Which solvable potential comes closest to a charge with two screening lengths?

In the continuum in three dimensions, H = −½∇² + V(r) in atomic units, with V(r) = −(4e^(−r) + 2e^(−10r))/r. With n radial nodes, bound the levels (n = 0, ℓ = 0) and (n = 1, ℓ = 0) by pointwise comparison with solvable potentials. Errors, in brackets, are relative to the binding energy.

Bounds are rounded outwards (lower ones down, upper ones up). Errors and the gap come from the printed numbers.

Let U be V plus the centrifugal term. If U − W ≥ c everywhere, min–max puts each level above c plus W's level, and U − W ≤ c puts it below. Each c is proved in interval arithmetic, for rounded parameters. Only some of the forms tried are listed. On each side the last is the best, leaving aside any that barely improves on a simpler one. Errors are measured from the middle of the node count's interval.

For n = 0, ℓ = 0, U = −(4e^(−r) + 2e^(−10r))/r, and a validated node count gives −6.581 < E < −6.580.
- The Kratzer form, W = ½[s(s − 1)/r² − b/r], has the level ½[−b²/(2n + 2s)²]. With s = 0.83 and b = 7.43: W = −0.07055/r² − 3.715/r and U − W ≥ −0.012, tightest at r ≈ 0.073 and ∞. Adding ½[−(7.43/1.66)²] ≈ −10.017 gives E ≥ −10.03 (52%).
- The Eckart form, W = ½[s(s − 1)α²/sinh²(αr) − bα coth(αr)], has the level ½[−b²/(2n + 2s)² − α²(n + s)²] if b > 2α(n + s)². With α = 2.7, s = 0.97 and b = 10.5: W = −0.1060695/sinh²(2.7r) − 14.175 coth(2.7r) and U − W ≥ 11.056, tightest at r ≈ 0.048 and 0.33. Adding ½[−(10.5/1.94)² − 2.619²] ≈ −18.0765 gives E ≥ −7.03 (6.8%).
- Coulomb, with s = 1 and b = 9.31: W = −4.655/r and U − W ≤ 5.563, tightest at r ≈ 0.21. Adding ½[−(9.31/2)²] ≈ −10.835 gives E ≤ −5.27 (20%).
- Eckart, with α = 1.6, s = 1 and b = 9.93: W = −7.944 coth(1.6r) and U − W ≤ 7.948, tightest at r ≈ 0.19 and ∞. Adding ½[−(9.93/2)² − 1.6²] ≈ −13.606 gives E ≤ −5.65 (14%).
- From above, the search found no gain from moving s away from 1 in the Coulomb form.
The gap is 21%. This is how far the two best curves lie from U:
r | 0.056 | 0.13 | 0.28 | 0.51 | 0.83
probability inside r | 2% | 14% | 50% | 85% | 98%
Eckart, below | 0.07 | 0.59 | 0.06 | 0.34 | 1.35
Eckart, above | 6.99 | 0.42 | 0.28 | 0.88 | 0.91

For n = 1, ℓ = 0, U = −(4e^(−r) + 2e^(−10r))/r, and a validated node count gives −0.1195 < E < −0.1194.
- Eckart, with α = 0.94, s = 0.88 and b = 8.48: W = −0.04665408/sinh²(0.94r) − 3.9856 coth(0.94r) and U − W ≥ 3.9042, tightest at r ≈ 1.7. Adding ½[−(8.48/3.76)² − 1.7672²] ≈ −4.1047 gives E ≥ −0.201 (68%).
- Eckart, with α = 0.81, s = 1 and b = 7.35: W = −2.97675 coth(0.81r) and U − W ≤ 2.9768, tightest at r ≈ 0.91 and ∞. Adding ½[−(7.35/4)² − 1.62²] ≈ −3.0004 gives E ≤ −0.023 (81%).

By these comparisons, the step from (n = 0, ℓ = 0) up to (n = 1, ℓ = 0) is between 5.4 and 7.1.